Lowest level of a polyomino of 19 squares with hard, attractive and free walls

· · · A · · · ·
· B C D · · · ·
E F G H I J K L
M N O P Q R · ·
· · · S · · · ·

In the union of these 19 unit squares, a particle has the energy ∫|∇ψ|² + ∮αψ², so that ∂ψ/∂n + αψ = 0 on the boundary. Here α = 0 (free, or Neumann) along the top of E and the right of S; α = −1 along the bottom of QR and the right of L; and α = ∞ (hard, ψ = 0) on every other wall. Bound the lowest eigenvalue λ, in the continuum, and decide its sign. Also bound s = ∫ψ² over the walls with α = −1, for the normalized ground state.

Bounds are rounded outwards (lower ones down, upper ones up). Gaps and the bounds on s come from the printed numbers.

Along a straight run of squares, the energy per unit probability is at least the lowest level of an interval with the same length and end coefficients.

direction | runs | length | α at the ends | level ≥
along x | A | 1 | ∞, ∞ | 9.869
along x | BCD | 3 | ∞, ∞ | 1.096
along x | EFGHIJKL | 8 | −1, ∞ | −1.000
along x | MNOPQR | 6 | ∞, ∞ | 0.274
along x | S | 1 | 0, ∞ | 2.467
along y | ADHPS | 5 | ∞, ∞ | 0.394
along y | BFN, CGO | 3 | ∞, ∞ | 1.096
along y | EM | 2 | 0, ∞ | 0.616
along y | IQ, JR | 2 | −1, ∞ | −0.917
along y | K, L | 1 | ∞, ∞ | 9.869

No square's two runs are cheaper than I's, so slicing gives λ ≥ −1.917.

From above, try a piecewise bilinear ψ with these corner values:

 ·  ·  ·  0  0  ·  ·  ·  ·
 ·  0  0  0  0  ·  ·  ·  ·
 0  0  1  2  0  0  0  0  0
 0  0  1  3  6  5  0  0  0
 0  0  0  0  8 15  0  ·  ·
 ·  ·  ·  0  0  ·  ·  ·  ·

Summed over A to S, ∫|∇ψ|² = (0 + 4 + 16 + 16 + 0 + 6 + 16 + 100 + 184 + 100 + 0 + 0 + 0 + 4 + 34 + 208 + 334 + 850 + 256)/6 = 1064/3 and ∫ψ² = (0 + 4 + 28 + 16 + 0 + 12 + 118 + 316 + 364 + 100 + 0 + 0 + 0 + 4 + 52 + 748 + 2752 + 1300 + 256)/36 = 3035/18. The integral of ψ² is 634/3 where α = −1. So λ ≤ 516/607 ≤ 0.8501.

Hersch's method gives each shared edge its own number p, and adds p∫ψ² over that edge to the energy on one side and −p∫ψ² on the other, which changes nothing in total. Each square then separates into intervals with these Robin coefficients at their ends (α at walls), and λ is at least the lowest square's level. The table gives each interval's two coefficients and its ground state, with rounded constants and coordinates measured within the square, and adds up the exact levels, each rounded down.

square | x ends: ground state | y ends: ground state | level ≥
A | (∞, ∞): sin(πx) | (−3.08, ∞): sinh(3.07(1−y)) | 9.869 − 9.405 = 0.464
B | (∞, −0.86): sin(0.639x) | (−1, ∞): (1−y) | 0.408
C | (0.86, −0.46): sin(0.0623x + 0.072) | (−0.86, ∞): sin(0.639(1−y)) | 0.003 + 0.408 = 0.411
D | (0.46, ∞): sin(1.82(1−x)) | (−1.73, 3.08): sinh(1.70(1−y) + 0.62) | 3.307 − 2.879 = 0.428
E | (∞, −1.01): sinh(0.173x) | (0.52, 0): cos(0.664(1−y)) | −0.031 + 0.441 = 0.410
F | (1.01, −0.98): sinh(0.975x + 2.0) | (0.57, 1): cos(1.16y − 0.46) | −0.951 + 1.356 = 0.405
G | (0.98, −0.71): sinh(0.626x + 0.76) | (0.12, 0.86): cos(0.897y − 0.13) | −0.392 + 0.804 = 0.412
H | (0.71, −0.01): cos(0.747x − 0.76) | (−0.7, 1.73): sinh(0.367(1−y) + 0.22) | 0.557 − 0.136 = 0.421
I | (0.01, 0.46): cos(0.639x − 0.016) | (−1, ∞): (1−y) | 0.408
J | (−0.46, 3.07): sin(0.792(1−x) + 0.25) | (−1.07, ∞): sinh(0.461(1−y)) | 0.627 − 0.213 = 0.414
K | (−3.07, 3.05): cosh(3.07(1−x) + 2.9) | (∞, ∞): sin(πy) | −9.426 + 9.869 = 0.443
L | (−3.05, −1): cosh(3.08(1−x) − 0.34) | (∞, ∞): sin(πy) | −9.460 + 9.869 = 0.409
M | (∞, −1.28): sinh(0.943x) | (∞, −0.52): sin(1.14y) | −0.889 + 1.309 = 0.420
N | (1.28, −0.94): sinh(0.883x + 0.85) | (∞, −0.57): sin(1.09y) | −0.780 + 1.184 = 0.404
O | (0.94, −1.31): cosh(1.34x + 0.87) | (∞, −0.12): sin(1.49y) | −1.801 + 2.221 = 0.420
P | (1.31, −1.2): sinh(1.19x + 1.5) | (1.6, 0.7): cos(1.35y − 0.87) | −1.415 + 1.819 = 0.404
Q | (1.2, 0.49): cos(1.18x − 0.79) | (−1, 1): exp(−y) | 1.402 − 1.000 = 0.402
R | (−0.49, ∞): sin(1.18(1−x)) | (−1, 1.07): sinh(0.989(1−y) + 1.6) | 1.382 − 0.979 = 0.403
S | (∞, 0): sin(πx/2) | (∞, −1.6): sinh(1.43y) | 2.467 − 2.031 = 0.436

Hence λ ≥ 0.402, set by Q. Subdividing tightens this. Each row below uses the optimal p on its grid for the lower bound, and Rayleigh–Ritz with piecewise biquadratic functions for the upper one. The best trial state's kinetic energy is 2.17. Graded parts grow as 1:3:5:… from both ends.

parts per side | numbers p | functions | lower | upper | gap/kinetic energy | time
1 | 25 | 58 | 0.405 | 0.565 | 7.4% | 8 ms
2 equal | 126 | 270 | 0.466 | 0.540 | 3.4% | 20 ms
4 graded | 556 | 1150 | 0.506 | 0.529 | 1.1% | 50 ms
8 graded | 2328 | 4734 | 0.5202 | 0.5265 | 0.29% | 0.2 s
16 graded | 9520 | 19198 | 0.5244 | 0.5262 | 0.083% | 1.2 s

The attraction is too weak to pull λ below zero, which the printed certificate is the first to prove.

If α = −1 is changed to β, the old ground state shows that the new level is at most 0.5262 + (β + 1)s.

β | lower | upper | hence
−1.5 | −0.5507 | −0.5477 | s ≤ 2.16
−1.1 | 0.3490 | 0.3520 | s ≤ 1.78
−0.9 | 0.6782 | 0.6813 | s ≥ 1.52
−0.5 | 1.1213 | 1.1250 | s ≥ 1.19

The best biquadratic trial state has s = 1.65, with 100.0% along the bottom of QR and <0.1% along the right of L.